A donor in a prolate valley and a magnetic field

The masses along x, y and z are 1, 1 and 10. In effective atomic units H = ½(p_x + A_x)² + ½(p_y + A_y)² + 0.05p_z² − 1/r, with A = 0.25(−y, x, 0) for a field B = 0.5. Enclose E, the lowest level with L_z = m = −2 and odd parity under z → −z, in the 3D continuum.

Bounds are rounded outwards (lower ones down, upper ones up). Gaps and percentages come from the printed numbers.

Without the attraction the spectrum starts at E₀ = 0.25, the lowest Landau level.

Lowering every inverse mass to 0.1 and dropping the harmonic term leaves a Coulomb level with n = 4, so E ≥ −1/(2·0.1·4²) − 0.5 ≥ −0.8125. The kinetic energy contains 0.05(p_x² + p_y² + p_z²) and 0.45(p_x² + p_y²). Each can take part of the charge, as a Coulomb problem in 3 and 2 dimensions with n ≥ 4 and 5/2. Shares in the ratio 1.6 : 5.625 give E ≥ −1/14.45 − 0.5 ≥ −0.5693. From above, the trial function r³ e^(−λr) with nℓ = 4f has ⟨H⟩ = 0.35λ² − 0.25λ − 0.5 + 0.46875/λ², and λ = 1.2 gives E ≤ 0.0296.

To prove E ≥ ε, show that H − ε has no negative eigenvalue. For a share t of the kinetic energy, write H − ε = [t(p² + λ²)/2 − 1/r] + W. The bracket is diagonal in the Sturmians, which are Coulomb functions with the common exponent λ and ⟨1/r⟩ = 1. Its entries are tλn − 1, with n = radial nodes + ℓ + 1, so only the first few are negative. W is a sum of squares ‖Xψ‖². Projecting each Xψ on a few Sturmians can only lower it, and leaves a finite matrix (Bazley–Fox).

Take t = 0.1, λ = 2 and ε = −0.0251, so that W = 0.45|p_x − ip_y − 0.25i(x − iy)|² + 0.003125(x² + y²) + 0.0001 in this sector, where |X|² means X†X. Drop the last term, which is positive. Let c₁ to c₈ be ψ's coefficients on (nℓ) = 4f, 5f, 6f, 6h, 7f, 7h, 8f, 8h. The bracket is nonnegative on all others, and on these it gives
  −0.2c₁² + 0.2c₃² + 0.2c₄² + 0.4c₅² + 0.4c₆² + 0.6c₇² + 0.6c₈².
Projected on n ≤ 6, the term in |p_x − ip_y − 0.25i(x − iy)|² adds
  1.217(c₁ + 0.7786c₂ − 0.1436c₃ + 0.6402c₄ − 0.2643c₅ + 0.2567c₆ + 0.03052c₇ − 0.03318c₈)²
  + 0.5564(c₂ + (7√2/9)c₃ − 0.3548c₄ − 1.031c₅ + 1.064c₆ + 0.1029c₇ − 0.1119c₈)².
The term in x² + y² adds
  0.02344(c₁ − (3√2/4)c₂ + (1/2)c₃ − (√5/5)c₄ − (√30/60)c₅ + (√15/30)c₆)²
  + 0.03223(c₂ − √2 c₃ + (4√10/55)c₄ + (√15/5)c₅ − (√30/11)c₆ − 0.1557c₇ + 0.1693c₈)²
  + 0.01674(c₃ − 1.351c₅ + (2√330/75)c₇)²
  + 0.01918(c₄ − (41√3/90)c₆ + (√78/45)c₈)²
  + 0.005156(c₅ − (2√11/11)c₇)²
  + 0.01320(c₆ − (√26/13)c₈)².
The sum has the diagonal 1.04, 1.35, 0.985, 0.794, 1.13, 1.14, 0.614, 0.612. Eliminating c₈ down to c₁ gives the pivots 0.612, 0.613, 1.12, 0.692, 0.793, 0.404, 0.393, 0.045. With no negative pivots, E ≥ −0.0251.

Now every square is projected on n ≤ N + 1. The upper bound is Rayleigh–Ritz's on n ≤ N, with its own λ, and both are checked in interval arithmetic.
N | functions | λ | t | lower | upper | gap/binding | seconds, given λ
4 | 1 | 1.9 | 0.099 | −0.026 | 0.030 | 0.22 | 0.05
5 | 2 | 1.9 | 0.099 | −0.0160 | 0.008 | 0.093 | 0.06
6 | 4 | 2 | 0.093 | −0.00786 | −0.0011 | 0.026 | 0.07
8 | 9 | 2 | 0.093 | −0.007080 | −0.00616 | 0.0036 | 0.06
10 | 16 | 2.5 | 0.066 | −0.0070024 | −0.006932 | 2.7e-4 | 0.06
13 | 30 | 2.5 | 0.066 | −0.00699596 | −0.0069918 | 1.6e-5 | 0.07
17 | 56 | 3 | 0.048 | −0.006995420 | −0.006995363 | 2.2e-7 | 0.09
The binding energy obeys 0.256995363 ≤ E₀ − E ≤ 0.256995420, and relative gaps use its lower end. The earlier lower bounds fall short of the best upper one by 313% (heaviest mass), 219% (split charge) and 7.0% (the worked projection).

At N = 13 and ε = −0.00699596, W = 0.467|p_x − ip_y − 0.25i(x − iy)|² + 0.0020625(x² + y²) + 0.017p_z² + 0.00124596. Without the term in |p_x − ip_y − 0.25i(x − iy)|², the bound is −0.21; without x² + y², the bound is −0.029; without p_z², the bound is −0.022.

Keeping only the lowest angular momenta (up to max ℓ + 1 in the projections), at N = 13 and the same λ, with t searched afresh:
max ℓ | its weight in ψ at N = 17 (uncertified) | lower | upper
3 | 0.9343 | −0.023 | 0.0007
5 | 0.0608 | −0.00768 | −0.0056
7 | 0.0045 | −0.007048 | −0.00679
9 | 3.4e-4 | −0.0070003 | −0.006969

The best Ritz function's moments (uncertified), with the first trial's in brackets, are ⟨1/r⟩ ≈ 0.305 (0.300), ⟨x² + y²⟩ ≈ 10.3 (10.4), ⟨z²⟩ ≈ 3.04 (5.21), ⟨p_x² + p_y²⟩ ≈ 0.875 (0.960) and ⟨p_z²⟩ ≈ 0.754 (0.480).

Other levels, bounded the same way:
sector | level | lower | upper | level − E ≥ | ≤
m = 0, even in z | 1 | −0.89480 | −0.89478 | −0.88781 | −0.88778
m = 0, odd in z | 1 | −0.32968 | −0.32966 | −0.32269 | −0.32266
m = −1, even in z | 1 | −0.19484 | −0.19478 | −0.18785 | −0.18778

Varying B:
B | E₀ | binding at least | at most
0.15 | 0.075 | 0.15830 | 0.15831
0.35 | 0.175 | 0.22231 | 0.22233
0.5 | 0.25 | 0.25699 | 0.25700
0.7 | 0.35 | 0.29467 | 0.29468